Is the CCSD density matrix that of any state? H₃SiPH₂ with Si–H1 and Si–H3 at 3 Å, (8e, 8o)

The model geometry is Cs, with these bond lengths in Å: Si–P 2.27; Si–H1, Si–H3 1.49; Si–H2 1.49; P–H4, P–H5 1.42. Angles: H2–Si–P 114°, H1–Si–P 108°, H4–P–Si 94°. Dihedrals: H2–Si–P–H4 −47°, H1–Si–P–H4 75°, H3–Si–P–H4 −169°. From there Si–H1 and Si–H3 are set to 3 Å, the pieces moving rigidly. H is the Coulomb Hamiltonian of 8 electrons in the 8 natural orbitals of a ¹A′ CASSCF/def2-SVP solution, with 13 inner orbitals (10 a′, 3 a″) kept full. This finite model is defined by its integrals in double precision, and its lower bounds say nothing about the continuum.

Orbitals (Cs labels; main atomic weights):
1 (a′): σ(Si–P, Si–H2); Si 3s 48%, P 3p 23%
2 (a′): σ(Si–P, Si–H2); Si 3p 36%, P 3p 31%, H2 1s 30%
3 (a′): σ(Si–H1, Si–H3); H1/H3 1s 40%, Si 3p 36%
4 (a″): σ(Si–H1, Si–H3); H1/H3 1s 65%, Si 3p 34%
5 (a′): σ*(Si–H1, Si–H3); H1/H3 1s 59%, Si 3p 21%
6 (a″): σ*(Si–H1, Si–H3); Si 3p 63%, H1/H3 1s 35%
7 (a′): σ*(Si–P, Si–H2); Si 3p 31%, H2 1s 23%, P 3p 22%
8 (a′): σ*(Si–P, Si–H2); Si 3p 51%, H2 1s 20%

The determinant Φ with occupations |22220000⟩ lies at −632.0141 hartree. E is H's lowest singlet eigenvalue, in millihartree (mEh) from there, and −E will be called the correlation energy. Which positivity conditions do the CCSD moments break, and does that take the CCSD energy below E?

Energy bounds are rounded outwards (lower ones down, upper ones up), and the Hartree–Fock, MP2, CCSD and CCSD(T) energies towards E. The bounds' gaps, and the percentages that follow, come from the printed numbers.

⟨H⟩ is linear in the one- and two-electron density matrices (the moments), so its minimum under conditions that every state obeys is a lower bound, here certified in interval arithmetic. The minimizing moments are called the optimum. With annihilators a, occupations n = a†a and their total N, ⟨B†B⟩ ≥ 0 for any linear combination B of monomials aa (D), a†a† (Q) or a†a (G). For aaa (T1) or a†aa (T2), the three-electron terms cancel in ⟨B†B + BB†⟩ ≥ 0. The moments are spin-invariant, and obey the sum rules ⟨X(N − 8)⟩ = ⟨XS_z⟩ = 0 for X = 1 or a†a.

Full CI (924 ¹A′ functions) gives a state Ψ with the leading weights |22220000⟩ 0.609, |22111100⟩ 0.151, |22202000⟩ 0.088, |22022000⟩ 0.046, |22200200⟩ 0.031, |22002200⟩ 0.030. Ψ proves E ≤ −184.404 and is numerically exact, so a lower bound's gap to that is its own slack. MP2, CCSD (iterated from the CISD amplitudes) and CCSD(T) are floating-point values for the same H, on the restricted Hartree–Fock solution that Φ relaxes to. Its HOMO–LUMO gap is 0.26 hartree. In mEh from Φ, it lies at −0.851, MP2 at −98.625, CCSD at −177.290 and CCSD(T) at −182.649.

The CCSD moments are symmetrized matrix elements between its left (Λ) and right states. They obey the sum rules and give its energy, but since the two states differ, squares need not be positive. Like the optima, they are uncertified. In this selection, n with no arrow counts both spins, and S is an orbital's spin.
rounded mean of | Ψ | CCSD | DQG+T1+T2 | DQG
n₁ | 1.982 | 1.984 | 1.981 | 1.968
n₂ | 1.974 | 1.977 | 1.974 | 1.968
n₃ | 1.653 | 1.673 | 1.651 | 1.643
n₄ | 1.519 | 1.558 | 1.519 | 1.535
n₅ | 0.511 | 0.471 | 0.511 | 0.504
n₆ | 0.318 | 0.299 | 0.319 | 0.322
n₇ | 0.025 | 0.022 | 0.026 | 0.035
n₈ | 0.017 | 0.016 | 0.018 | 0.025
a†₅↑a†₅↓a₄↓a₄↑ | −0.252 | −0.269 | −0.249 | −0.246
a†₅↑a†₅↓a₃↓a₃↑ | −0.202 | −0.177 | −0.204 | −0.233
a†₆↑a†₆↓a₄↓a₄↑ | −0.181 | −0.153 | −0.183 | −0.214
S₃·S₄ | −0.115 | −0.135 | −0.115 | −0.118
S₃·S₅ | −0.010 | −0.014 | −0.010 | −0.005

An eigenvalue is the least value of a condition's mean square over B with coefficients of norm 1. For the CCSD moments:
condition | eigenvalue | its operator B
D | −0.0056 | 0.97 a₆↓a₆↑ + 0.17 a₃↓a₃↑ + 0.15 a₄↓a₄↑ − 0.10 a₅↓a₅↑ + …
Q | −0.0035 | 0.95 a†₃↑a†₃↓ + 0.17 a†₅↑a†₅↓ + 0.16 a†₆↑a†₆↓ − 0.14 a†₄↑a†₄↓ + …
G | −0.0058 | 0.68 a†₃↑a₆↑ + 0.68 a†₃↓a₆↓ − 0.15 a†₅↑a₄↑ − 0.15 a†₅↓a₄↓ + 0.14 a†₆↑a₃↑ + …
T1 | −0.0019 | 0.57 a₅↓a₅↑a₃↑ − 0.53 a₆↓a₆↑a₃↑ + 0.52 a₆↓a₆↑a₁↑ + 0.17 a₄↓a₄↑a₃↑ + 0.10 a₇↑a₅↓a₃↑ + …
T2 | −0.022 | 0.36 n₆↑a₄↑ + 0.35 n₆↓a₄↑ − 0.34 a†₄↓a₅↓a₅↑ + 0.28 n₅↓a₄↑ + 0.27 n₅↑a₄↑ + …

CCSD violates D, for example on orbitals 3, 4 [σ(Si–H1, Si–H3)] and 6 [σ*(Si–H1, Si–H3)]. Take B₁ = a₃↓a₃↑, B₂ = a₄↓a₄↑ and B₃ = a₆↓a₆↑.
rounded mean of | Ψ | CCSD
B₁†B₁ = n₃↑n₃↓ | 0.744 | 0.744
B₂†B₂ = n₄↑n₄↓ | 0.679 | 0.688
B₃†B₃ = n₆↑n₆↓ | 0.078 | 0.058
B₁†B₂ = a†₃↑a†₃↓a₄↓a₄↑ | 0.080 | 0.094
B₁†B₃ = a†₃↑a†₃↓a₆↓a₆↑ | −0.123 | −0.168
B₂†B₃ = a†₄↑a†₄↓a₆↓a₆↑ | −0.181 | −0.153
For B = B₁ + B₂ + 5B₃, the last column gives ⟨B†B⟩ = 0.744 + 0.688 + 25×0.058 + 2×0.094 − 10×0.168 − 10×0.153 = −0.140, against 0.493 in Ψ.

CCSD violates Q, for example on orbitals 3 [σ(Si–H1, Si–H3)] and 5, 6 [σ*(Si–H1, Si–H3)]. Take B₁ = a†₆↑a†₆↓, B₂ = a†₅↑a†₅↓ and B₃ = a†₃↑a†₃↓.
rounded mean of | Ψ | CCSD
B₁†B₁ = (1−n₆↑)(1−n₆↓) = 1 − n₆↑ − n₆↓ + n₆↑n₆↓ | 0.7601 | 0.7593
B₂†B₂ = (1−n₅↑)(1−n₅↓) = 1 − n₅↑ − n₅↓ + n₅↑n₅↓ | 0.6621 | 0.6717
B₃†B₃ = (1−n₃↑)(1−n₃↓) = 1 − n₃↑ − n₃↓ + n₃↑n₃↓ | 0.0918 | 0.0711
B₁†B₂ = a₆↓a₆↑a†₅↑a†₅↓ = a†₅↑a†₅↓a₆↓a₆↑ | 0.0726 | 0.0893
B₁†B₃ = a₆↓a₆↑a†₃↑a†₃↓ = a†₃↑a†₃↓a₆↓a₆↑ | −0.1226 | −0.1676
B₂†B₃ = a₅↓a₅↑a†₃↑a†₃↓ = a†₃↑a†₃↓a₅↓a₅↑ | −0.2022 | −0.1769
For B = B₁ + B₂ + 5B₃, the last column gives ⟨B†B⟩ = 0.7593 + 0.6717 + 25×0.0711 + 2×0.0893 − 10×0.1676 − 10×0.1769 = −0.0579, against 0.6144 in Ψ.

CCSD violates G, for example on orbitals 3, 4 [σ(Si–H1, Si–H3)] and 5, 6 [σ*(Si–H1, Si–H3)]. Take B₁ = a†₆↓a₃↓, B₂ = a†₅↓a₄↓ and B₃ = a†₃↑a₆↑.
rounded mean of | Ψ | CCSD
B₁†B₁ = n₃↓(1−n₆↓) = n₃↓ − n₃↓n₆↓ | 0.7495 | 0.7573
B₂†B₂ = n₄↓(1−n₅↓) = n₄↓ − n₄↓n₅↓ | 0.6681 | 0.6856
B₃†B₃ = (1−n₃↑)n₆↑ = n₆↑ − n₃↑n₆↑ | 0.0823 | 0.0702
B₁†B₂ = a†₃↓a₆↓a†₅↓a₄↓ = −a†₃↓a†₅↓a₆↓a₄↓ | −0.0743 | −0.0988
B₁†B₃ = a†₃↓a₆↓a†₃↑a₆↑ = a†₃↑a†₃↓a₆↓a₆↑ | −0.1226 | −0.1676
B₂†B₃ = a†₄↓a₅↓a†₃↑a₆↑ = −a†₃↑a†₄↓a₆↑a₅↓ | 0.1843 | 0.1802
For B = B₁ − B₂ + 5B₃, the last column gives ⟨B†B⟩ = 0.7573 + 0.6856 + 25×0.0702 + 2×0.0988 − 10×0.1676 − 10×0.1802 = −0.0825, against 0.5547 in Ψ.

CCSD violates T1, for example on orbitals 3, 4 [σ(Si–H1, Si–H3)] and 5, 6 [σ*(Si–H1, Si–H3)]. Take B₁ = a₄↓a₄↑a₃↑, B₂ = a₅↓a₅↑a₃↑ and B₃ = a₆↓a₆↑a₃↑ (braces are anticommutators).
rounded mean of | Ψ | CCSD
{B₁†, B₁} = n₃↑n₄↑n₄↓ + (1−n₃↑)(1−n₄↑)(1−n₄↓) = 1 − n₃↑ − n₄↑ − n₄↓ + n₃↑n₄↑ + n₃↑n₄↓ + n₄↑n₄↓ | 0.65697 | 0.61472
{B₂†, B₂} = n₃↑n₅↑n₅↓ + (1−n₃↑)(1−n₅↑)(1−n₅↓) | 0.09898 | 0.13103
{B₃†, B₃} = n₃↑n₆↑n₆↓ + (1−n₃↑)(1−n₆↑)(1−n₆↓) | 0.08425 | 0.07311
{B₁†, B₂} = [n₃↑ + (1−n₃↑)]a†₄↑a†₄↓a₅↓a₅↑ = a†₄↑a†₄↓a₅↓a₅↑ | −0.25160 | −0.26877
{B₁†, B₃} = [n₃↑ + (1−n₃↑)]a†₄↑a†₄↓a₆↓a₆↑ = a†₄↑a†₄↓a₆↓a₆↑ | −0.18114 | −0.15325
{B₂†, B₃} = [n₃↑ + (1−n₃↑)]a†₅↑a†₅↓a₆↓a₆↑ = a†₅↑a†₅↓a₆↓a₆↑ | 0.07261 | 0.08933
For B = 2B₁ + 7B₂ − 4B₃, the last column gives ⟨B†B + BB†⟩ = 4×0.61472 + 49×0.13103 + 16×0.07311 − 28×0.26877 + 16×0.15325 − 56×0.08933 = −0.02693, against 0.61318 in Ψ.

CCSD violates T2, for example on orbitals 4 [σ(Si–H1, Si–H3)] and 5, 6 [σ*(Si–H1, Si–H3)]. Take B₁ = a†₄↓a₆↑a₅↑, B₂ = a†₅↓a₆↑a₄↑ and B₃ = a†₆↓a₅↑a₄↑.
rounded mean of | Ψ | CCSD
{B₁†, B₁} = (1−n₄↓)n₅↑n₆↑ + n₄↓(1−n₅↑)(1−n₆↑) = n₄↓ − n₄↓n₅↑ − n₄↓n₆↑ + n₅↑n₆↑ | 0.6568 | 0.6144
{B₂†, B₂} = n₄↑(1−n₅↓)n₆↑ + (1−n₄↑)n₅↓(1−n₆↑) | 0.0987 | 0.1304
{B₃†, B₃} = n₄↑n₅↑(1−n₆↓) + (1−n₄↑)(1−n₅↑)n₆↓ | 0.0840 | 0.0730
{B₁†, B₂} = −[n₆↑ + (1−n₆↑)]a†₅↑a†₅↓a₄↓a₄↑ = −a†₅↑a†₅↓a₄↓a₄↑ | 0.2516 | 0.2688
{B₁†, B₃} = [n₅↑ + (1−n₅↑)]a†₆↑a†₆↓a₄↓a₄↑ = a†₆↑a†₆↓a₄↓a₄↑ | −0.1811 | −0.1532
{B₂†, B₃} = −[n₄↑ + (1−n₄↑)]a†₆↑a†₆↓a₅↓a₅↑ = −a†₆↑a†₆↓a₅↓a₅↑ | −0.0726 | −0.0893
For B = 2B₁ − 7B₂ − 4B₃, the last column gives ⟨B†B + BB†⟩ = 4×0.6144 + 49×0.1304 + 16×0.0730 − 28×0.2688 + 16×0.1532 − 56×0.0893 = −0.0608, against 0.5947 in Ψ.

The lower bounds L are:
conditions | L | gap over −E | seconds
DQ | −464.519 | 152% | 0.4
DQG | −197.744 | 7.2% | 0.5
DQG+T1 | −188.758 | 2.4% | 1.1
DQG+T1+T2 | −184.854 | 0.24% | 8.8
Each comes with an identity ⟨H⟩ − L = a sum of squares, which holds for any moments that obey the sum rules. Split by condition, the certificates found give, in mEh:
certificate | moments | D | Q | G | T1 | T2 | rounding | ⟨H⟩ − L
DQ | Ψ | 86.510 | 193.604 | – | – | – | 0.001 | 280.115
DQ | CCSD | 91.997 | 195.232 | – | – | – | 0.000 | 287.229
DQG | Ψ | 1.947 | 2.696 | 8.695 | – | – | 0.002 | 13.340
DQG | CCSD | 2.200 | 3.819 | 14.435 | – | – | 0.000 | 20.454
DQG+T1 | Ψ | 0.330 | 0.342 | 1.039 | 2.642 | – | 0.001 | 4.354
DQG+T1 | CCSD | 0.677 | 1.657 | 3.463 | 5.671 | – | 0.000 | 11.468
DQG+T1+T2 | Ψ | 0.021 | 0.069 | 0.032 | 0.047 | 0.279 | 0.002 | 0.450
DQG+T1+T2 | CCSD | 0.319 | 1.511 | 0.522 | 0.238 | 4.974 | 0.000 | 7.564

CCSD is at least 7.114 mEh above E (about 3.9% of −E), although no state has its moments. CCSD(T) is at least 1.755 mEh above E (about 0.95% of −E). MP2 is at least 85.779 mEh above E (about 47% of −E).